A ladder of bounds on the lowest ¹A′, ³A′ and ³A″ levels of BHeH⁶⁺ (isosceles triangle with apex angle 120°, R = 1 bohr)

Two electrons move in the continuum around fixed nuclei: B and H are each a distance R from He, at an angle of 120°, where R = 1. In atomic units Ĥ = h₁ + h₂ + 1/r₁₂, with h = −∇²/2 − 5/r_B − 2/r_He − 1/r_H. Energies omit the nuclear repulsion, 2/1 + 10/1 + 5/1.732 ≈ 14.887. The point group is Cs, with B at (0.45, 0, 0), He at (−0.52, −0.24, 0) and H at (−1.21, 0.48, 0). In each of the sectors ¹A′ (totally symmetric), ³A′ and ³A″ (transforming like z), the levels are E₀ ≤ E₁ ≤ …, with each multiplet counted once. Enclose E₀.

Bounds are rounded outwards (lower ones and ρ down, upper ones up). Percentage gaps come from the printed numbers.

The simplest bound unites the centres. With the hydrogen-like g_A = −∇²/2 − 8/r_A, h = (5/8)g_B + (1/4)g_He + (1/8)g_H, so dropping the repulsion and filling each g's shells gives at least −64 for singlets (1s²) and −40 for triplets (1s 2s). The states of h below −2.64 are counted by the eigenvalues above 1 of its Birman–Schwinger kernel. Expanding that in 1518 Sturmians, with a bound on the rest, shows that eigenvalue number 14 is at most 0.968, so there are only 13: 9×a′ + 4×a″. Gaussian orbitals |i⟩ approximate those, and 5×a′ + 2×a″ more allow for correlation. Bounds on their residuals prove h ≥ Σ eᵢ|i⟩⟨i| − 2.64(1 − P), where P projects on all 20. These are the main ones used below, with their radius about the centre of charge, their mean inverse distance from each kind of centre (which shows where they sit) and their e:

orbital | √⟨r²⟩ | ⟨1/r_B⟩ | ⟨1/r_He⟩ | ⟨1/r_H⟩ | e
1a′ | 0.556 | 4.98 | 1.02 | 0.58 | −15.104
2a′ | 0.784 | 1.26 | 2.36 | 0.97 | −7.579
3a′ | 1.02 | 1.29 | 0.97 | 0.71 | −5.490
1a″ | 1.01 | 1.33 | 0.95 | 0.60 | −5.423
4a′ | 1.4 | 1.33 | 0.67 | 0.48 | −4.830
5a′ | 1.3 | 1.00 | 1.05 | 1.30 | −4.217
2a″ | 1.5 | 0.81 | 0.86 | 0.72 | −3.448
3a″ | 1.7 | 0.70 | 0.66 | 0.54 | −3.021
4a″ | 2.2 | 0.66 | 0.55 | 0.42 | −2.733

¹A′ has 14·15/2 (a′⊗a′) + 6·7/2 (a″⊗a″) = 126 configurations. ³A′ has 14·13/2 (a′⊗a′) + 6·5/2 (a″⊗a″) = 106 configurations. ³A″ has 14·6 (a′⊗a″) = 84 configurations. Without repulsion a configuration has its bare energy, the sum of its e. A state with an electron outside P is only known to lie above −15.104 − 2.64 = −17.744, a ceiling on every bound from these orbitals. Bazley's projection restores part of the repulsion: by Cauchy–Schwarz, 1/r₁₂ is at least the operator that is (Q r₁₂ Q)⁻¹ on a set Q of configurations and 0 elsewhere, so that replacement lowers every level.

Alone in Q, a configuration is lifted by 1/⟨r₁₂⟩, which is less than its true ⟨1/r₁₂⟩, while the others stay at their bare energies. The lowest few are:

sector | configuration | bare | ⟨r₁₂⟩ | bare + 1/⟨r₁₂⟩ | ⟨1/r₁₂⟩
¹A′ | (1a′)² | −15.104 − 15.104 = −30.208 | 0.4405 | −27.94 | 3.11
¹A′ | 1a′ 2a′ | −15.104 − 7.579 = −22.683 | 1.023 | −21.71 | 1.27
¹A′ | 1a′ 3a′ | −15.104 − 5.490 = −20.594 | 0.9779 | −19.57 | 1.34
¹A′ | 1a′ 4a′ | −15.104 − 4.830 = −19.934 | 1.090 | −19.02 | 1.29
³A′ | 1a′ 2a′ | −15.104 − 7.579 = −22.683 | 1.070 | −21.75 | 1.07
³A′ | 1a′ 3a′ | −15.104 − 5.490 = −20.594 | 1.035 | −19.63 | 1.16
³A′ | 1a′ 4a′ | −15.104 − 4.830 = −19.934 | 1.123 | −19.04 | 1.07
³A′ | 1a′ 5a′ | −15.104 − 4.217 = −19.321 | 1.516 | −18.66 | 0.846
³A″ | 1a′ 1a″ | −15.104 − 5.423 = −20.527 | 1.006 | −19.53 | 1.19
³A″ | 1a′ 2a″ | −15.104 − 3.448 = −18.552 | 1.569 | −17.91 | 0.774
³A″ | 1a′ 3a″ | −15.104 − 3.021 = −18.125 | 1.652 | −17.52 | 0.701
³A″ | 1a′ 4a″ | −15.104 − 2.733 = −17.837 | 1.997 | −17.34 | 0.629

With Q made of all configurations of the lowest orbitals (10 s in all), each sector's first two levels are bounded as follows:

orbitals | size of Q in ¹A′ | E₀ ≥ | E₁ ≥ | size of Q in ³A′ | E₀ ≥ | E₁ ≥ | size of Q in ³A″ | E₀ ≥ | E₁ ≥
1 | 1 | −27.938 | −22.683 | 0 | −22.683 | −20.594 | 0 | −20.527 | −18.552
2 | 3 | −27.903 | −21.676 | 1 | −21.749 | −20.594 | 0 | −20.527 | −18.552
3 | 6 | −27.900 | −21.674 | 3 | −21.748 | −19.934 | 0 | −20.527 | −18.552
4 | 7 | −27.897 | −21.673 | 3 | −21.748 | −19.934 | 3 | −19.532 | −18.552
6 | 16 | −27.837 | −21.627 | 10 | −21.713 | −19.618 | 5 | −19.525 | −18.552
9 | 31 | −27.831 | −21.617 | 22 | −21.704 | −19.603 | 14 | −19.510 | −18.125
13 | 55 | −27.829 | −21.616 | 42 | −21.704 | −19.578 | 36 | −19.485 | −17.890
16 | 88 | −27.691 | −21.565 | 72 | −21.673 | −19.568 | 48 | −19.480 | −17.889
20 | 126 | −27.554 | −21.530 | 106 | −21.656 | −19.524 | 84 | −19.423 | −17.830

For a normalized ψ of K symmetrized correlated Gaussians, λ = ⟨Ĥ⟩ is an upper bound and r = (Ĥ − λ)ψ is the residual. If λ < ρ ≤ E₁, then (Ĥ − E₀)(Ĥ − ρ) ≥ 0, which gives Temple's E₀ ≥ λ − ‖r‖²/(ρ − λ). Even with half its kinetic energy, h is certified to stay above −30. So with T the electrons' kinetic energy and any s > 0, Ĥ + c ≥ (T + s)/2 for c = 60 + s/2. Dividing the product by Ĥ + c discounts the residual's short wavelengths, and gives the weighted bound E₀ ≥ λ − μ(ρ + c)/(ρ − λ) for a certified μ ≥ 2⟨r|(T + s)⁻¹|r⟩. Both norms are rounded up far enough to cover the rounding of λ.

¹A′ has ρ = −21.53, s = 20 and c = 70:

K | λ | ‖r‖² | μ | Temple's bound | weighted bound | seconds
2 | −26.704 | 298 | 1.12 | −84.3 | −37.197 | 0.03
4 | −27.101 | 207 | 0.307 | −64.3 | −29.773 | 0.06
8 | −27.230 | 98.1 | 0.0529 | −44.5 | −27.680 | 0.1
16 | −27.2506 | 47.4 | 0.00889 | −35.54 | −27.3260 | 0.3
32 | −27.25412 | 24.4 | 0.00114 | −31.52 | −27.26378 | 0.7
64 | −27.254548 | 6.93 | 7.63×10⁻⁵ | −28.47 | −27.255195 | 2.0
128 | −27.2545752 | 3.51 | 7.73×10⁻⁶ | −27.868 | −27.2546407 | 7.2

In the last row ρ − λ = 5.7245752, so the weighted bound subtracts 7.73×10⁻⁶·48.47/5.7245752 ≤ 0.0000655.

³A′ has ρ = −19.524, s = 20 and c = 70:

K | λ | ‖r‖² | μ | Temple's bound | weighted bound | seconds
4 | −21.401 | 137 | 0.302 | −94.4 | −29.523 | 0.1
8 | −21.546 | 93.0 | 0.134 | −67.6 | −24.892 | 0.2
16 | −21.617 | 47.0 | 0.0352 | −44.1 | −22.466 | 0.5
32 | −21.634 | 28.3 | 0.00628 | −35.1 | −21.785 | 1.1
64 | −21.6368 | 11.3 | 0.000700 | −26.99 | −21.6536 | 2.3
128 | −21.63716 | 3.54 | 7.79×10⁻⁵ | −23.32 | −21.63903 | 7.3
256 | −21.637196 | 2.63 | 1.42×10⁻⁵ | −22.89 | −21.637536 | 27

In the last row ρ − λ = 2.113196, so the weighted bound subtracts 1.42×10⁻⁵·50.476/2.113196 ≤ 0.000340.

³A″ has ρ = −17.83, s = 20 and c = 70:

K | λ | ‖r‖² | μ | Temple's bound | weighted bound | seconds
4 | −19.239 | 127 | 0.235 | −109.4 | −27.941 | 0.1
8 | −19.354 | 64.1 | 0.0584 | −61.5 | −21.354 | 0.3
16 | −19.387 | 42.4 | 0.0131 | −46.7 | −19.826 | 0.7
32 | −19.3933 | 17.8 | 0.00239 | −30.8 | −19.4731 | 1.8
64 | −19.3942 | 8.68 | 0.000456 | −24.95 | −19.4095 | 4.5
128 | −19.39442 | 3.48 | 8.04×10⁻⁵ | −21.62 | −19.39711 | 12
256 | −19.39444 | 3.00 | 3.29×10⁻⁵ | −21.32 | −19.39554 | 42

In the last row ρ − λ = 1.56444, so the weighted bound subtracts 3.29×10⁻⁵·52.17/1.56444 ≤ 0.00110.

Here are the lower bounds together. In brackets is each one's gap to the best upper bound, relative to the ionization energy (the ion's ground energy, from a separate trial function, less this level's upper bound: −15.101 + 27.254 = 12.153 for ¹A′, −15.101 + 21.637 = 6.536 for ³A′, −15.101 + 19.394 = 4.293 for ³A″).

method | ¹A′ | ³A′ | ³A″
united centres | −64 (302%) | −40 (281%) | −40 (480%)
bare | −30.208 (24%) | −22.683 (16%) | −20.527 (26%)
Bazley, one configuration | −27.938 (5.6%) | −21.749 (1.7%) | −19.533 (3.2%)
Bazley, 20 orbitals | −27.554 (2.5%) | −21.656 (0.29%) | −19.423 (0.67%)
Temple | −27.868 (5.0%) | −22.89 (19%) | −21.32 (45%)
weighted | −27.2546407 (0.00054%) | −21.637536 (0.0052%) | −19.39554 (0.026%)
E₀ ∈ | [−27.2546407, −27.2545752] | [−21.637536, −21.637196] | [−19.39554, −19.39444]

³A′ − ¹A′ is in [5.6170392, 5.6174447], and the first row whose bound on ³A′ proves that order is "bare". ³A″ − ¹A′ is in [7.8590352, 7.8602007], and the first row whose bound on ³A″ proves that order is "bare". Adding at least 14.886 for the centres puts ¹A′ above −12.369, at least 9.603 above separated ground-state B³⁺ + He²⁺ + H⁺ (at most −(5 − 5/16)² ≤ −21.972, by a screened 1s² trial function). Adding at least 14.886 for the centres puts ³A′ above −6.752, at least 7.748 above separated ground-state B⁴⁺ + He⁺ + H⁺ (−25/2 − 2 = −14.5). The lowest triplet is ³A′, as the same methods give ³A″ ≥ −19.39554. The last trial functions have these means, which are not bounds (Σ runs over the electrons, and equivalent centres are averaged):

state | kinetic energy | r₁₂ | 1/r₁₂ | Σ1/r_B | Σ1/r_He | Σ1/r_H
¹A′ | 21.819 | 0.489 | 2.788 | 9.308 | 2.073 | 1.173
³A′ | 16.370 | 1.13 | 1.012 | 6.138 | 3.369 | 1.591
³A″ | 15.213 | 1.12 | 1.067 | 6.112 | 1.957 | 1.199